Which solvable potential comes closest to a sum of two powers?

In the continuum in three dimensions, H = −∇² + V(r) (ħ = 1, mass ½), with V(r) = r^(2/3) − 1/r^(2/3). With n radial nodes, bound the levels (n = 0, ℓ = 3), (n = 2, ℓ = 1), (n = 0, ℓ = 4) and (n = 2, ℓ = 3) by pointwise comparison with solvable potentials. Errors, in brackets, are relative to the kinetic energy.

Bounds are rounded outwards (lower ones down, upper ones up). Errors and the gap come from the printed numbers.

Let U be V plus the centrifugal term. If U − W ≥ c everywhere, min–max puts each level above c plus W's level, and U − W ≤ c puts it below. Each c is proved in interval arithmetic, for rounded parameters. Only some of the forms tried are listed. On each side the last is the best, leaving aside any that barely improves on a simpler one. Errors are measured from the middle of the node count's interval.

For n = 0, ℓ = 3, U = r^(2/3) − 1/r^(2/3) + 12/r², and a validated node count gives 3.26261 < E < 3.26262, with a kinetic energy near 1.01.
- The Coulomb form, W = s(s − 1)/r² − b/r, has the level −b²/(2n + 2s)². With s = 4 and b = 7.91: W = 12/r² − 7.91/r and U − W ≥ 4.1, tightest at r ≈ 4.1. Adding −(7.91/8)² ≈ −0.978 gives E ≥ 3.12 (14%).
- The Pöschl–Teller form, W = α²s(s − 1)/sinh²(αr) − α²b(b + 1) sech²(αr), has the level −α²(b − s − 2n)² if b > s + 2n. With α = 0.16, s = 3.63 and b = 10.9: W = 0.24440064/sinh²(0.16r) − 3.320576 sech²(0.16r) and U − W ≥ 4.60843, tightest at r ≈ 2.8 and 5.1. Adding −(0.16·7.27)² ≈ −1.353034 gives E ≥ 3.2553 (0.72%).
- From below, the search found no gain from moving s away from 4 in the Coulomb form.
- The oscillator form, W = s(s − 1)/r² + b²r², has the level b(4n + 2s + 1). With s = 4 and b = 0.227: W = 12/r² + 0.051529r² and U − W ≤ 1.3155, tightest at r ≈ 4.5. Adding 0.227·9 ≈ 2.0430 gives E ≤ 3.359 (9.5%).
- The trigonometric Rosen–Morse form, W = s(s − 1)α²/sin²(αr) − bα cot(αr), has the level −b²/(2n + 2s)² + α²(n + s)² inside a wall at π/α. With α = 0.21, s = 4.98 and b = 8.87: W = 0.87407964/sin²(0.21r) − 1.8627 cot(0.21r) and U − W ≤ 2.96963, tightest at r ≈ 3.1 and 5.4. Adding 1.0458² − (8.87/9.96)² ≈ 0.30060 gives E ≤ 3.2703 (0.76%).
- From above, the search found no gain from moving s away from 4 in the oscillator form.
The gap is 1.5%. This is how far the two best curves lie from U:
r | 2.2 | 3.2 | 4.3 | 5.5 | 7
probability inside r | 2% | 16% | 51% | 84% | 98%
Pöschl–Teller, below | 0.0191 | 0.0019 | 0.0030 | 0.0013 | 0.0472
trigonometric Rosen–Morse, above | 0.0485 | 0.0005 | 0.0032 | 0.0001 | 0.0333

For n = 2, ℓ = 1, U = r^(2/3) − 1/r^(2/3) + 2/r², and a validated node count gives 3.8176 < E < 3.8177, with a kinetic energy near 1.15.
- Coulomb, with s = 2 and b = 7.95: W = 2/r² − 7.95/r and U − W ≥ 4.11, tightest at r ≈ 4.1. Adding −(7.95/8)² ≈ −0.988 gives E ≥ 3.12 (61%).
- Pöschl–Teller, with α = 0.17, s = 1.68 and b = 11.2: W = 0.03301536/sinh²(0.17r) − 3.948896 sech²(0.17r) and U − W ≥ 4.6318, tightest at r ≈ 1.3 and 6.6. Adding −(0.17·5.52)² ≈ −0.8806 gives E ≥ 3.751 (5.8%).
- Oscillator, with s = 2 and b = 0.185: W = 2/r² + 0.034225r² and U − W ≤ 1.768, tightest at r ≈ 5.9. Adding 0.185·13 ≈ 2.405 gives E ≤ 4.18 (32%).
- Trigonometric Rosen–Morse, with α = 0.24, s = 2.83 and b = 6.16: W = 0.29830464/sin²(0.24r) − 1.4784 cot(0.24r) and U − W ≤ 2.964, tightest at r ≈ 1.4 and 6.8. Adding 1.1592² − (6.16/9.66)² ≈ 0.9371 gives E ≤ 3.902 (7.3%).

For n = 0, ℓ = 4, U = r^(2/3) − 1/r^(2/3) + 20/r², and a validated node count gives 3.70397 < E < 3.70398, with a kinetic energy near 1.10.
- Coulomb, with s = 5 and b = 10.3: W = 20/r² − 10.3/r and U − W ≥ 4.639, tightest at r ≈ 4.8. Adding −(10.3/10)² ≈ −1.061 gives E ≥ 3.57 (12%).
- Pöschl–Teller, with α = 0.13, s = 4.53 and b = 14.3: W = 0.27024621/sinh²(0.13r) − 3.697551 sech²(0.13r) and U − W ≥ 5.31158, tightest at r ≈ 3.6. Adding −(0.13·9.77)² ≈ −1.61315 gives E ≥ 3.6984 (0.51%).
- Oscillator, with s = 5 and b = 0.201: W = 20/r² + 0.040401r² and U − W ≤ 1.5761, tightest at r ≈ 5.3. Adding 0.201·11 ≈ 2.2110 gives E ≤ 3.788 (7.6%).
- Trigonometric Rosen–Morse, with α = 0.17, s = 6.37 and b = 12.5: W = 0.98857941/sin²(0.17r) − 2.125 cot(0.17r) and U − W ≤ 3.50052, tightest at r ≈ 3.9. Adding 1.0829² − (12.5/12.74)² ≈ 0.20999 gives E ≤ 3.7106 (0.60%).

For n = 2, ℓ = 3, U = r^(2/3) − 1/r^(2/3) + 12/r², and a validated node count gives 4.5525 < E < 4.5526, with a kinetic energy near 1.29.
- Coulomb, with s = 4 and b = 12.8: W = 12/r² − 12.8/r and U − W ≥ 5.121, tightest at r ≈ 5.5. Adding −(12.8/12)² ≈ −1.138 gives E ≥ 3.98 (44%).
- Pöschl–Teller, with α = 0.11, s = 3.46 and b = 18.9: W = 0.10299036/sinh²(0.11r) − 4.550931 sech²(0.11r) and U − W ≥ 6.1069, tightest at r ≈ 2.8 and 8.8. Adding −(0.11·11.44)² ≈ −1.5836 gives E ≥ 4.523 (2.3%).
- Oscillator, with s = 4 and b = 0.158: W = 12/r² + 0.024964r² and U − W ≤ 2.168, tightest at r ≈ 7.3. Adding 0.158·17 ≈ 2.686 gives E ≤ 4.86 (24%).
- Trigonometric Rosen–Morse, with α = 0.17, s = 5.27 and b = 11.4: W = 0.65033381/sin²(0.17r) − 1.938 cot(0.17r) and U − W ≤ 3.6782, tightest at r ≈ 2.6 and 8.5. Adding 1.2359² − (11.4/14.54)² ≈ 0.9127 gives E ≤ 4.591 (3.0%).

By these comparisons, the step from (n = 0, ℓ = 4) up to (n = 2, ℓ = 1) is between 0.04 and 0.21, which proves their order.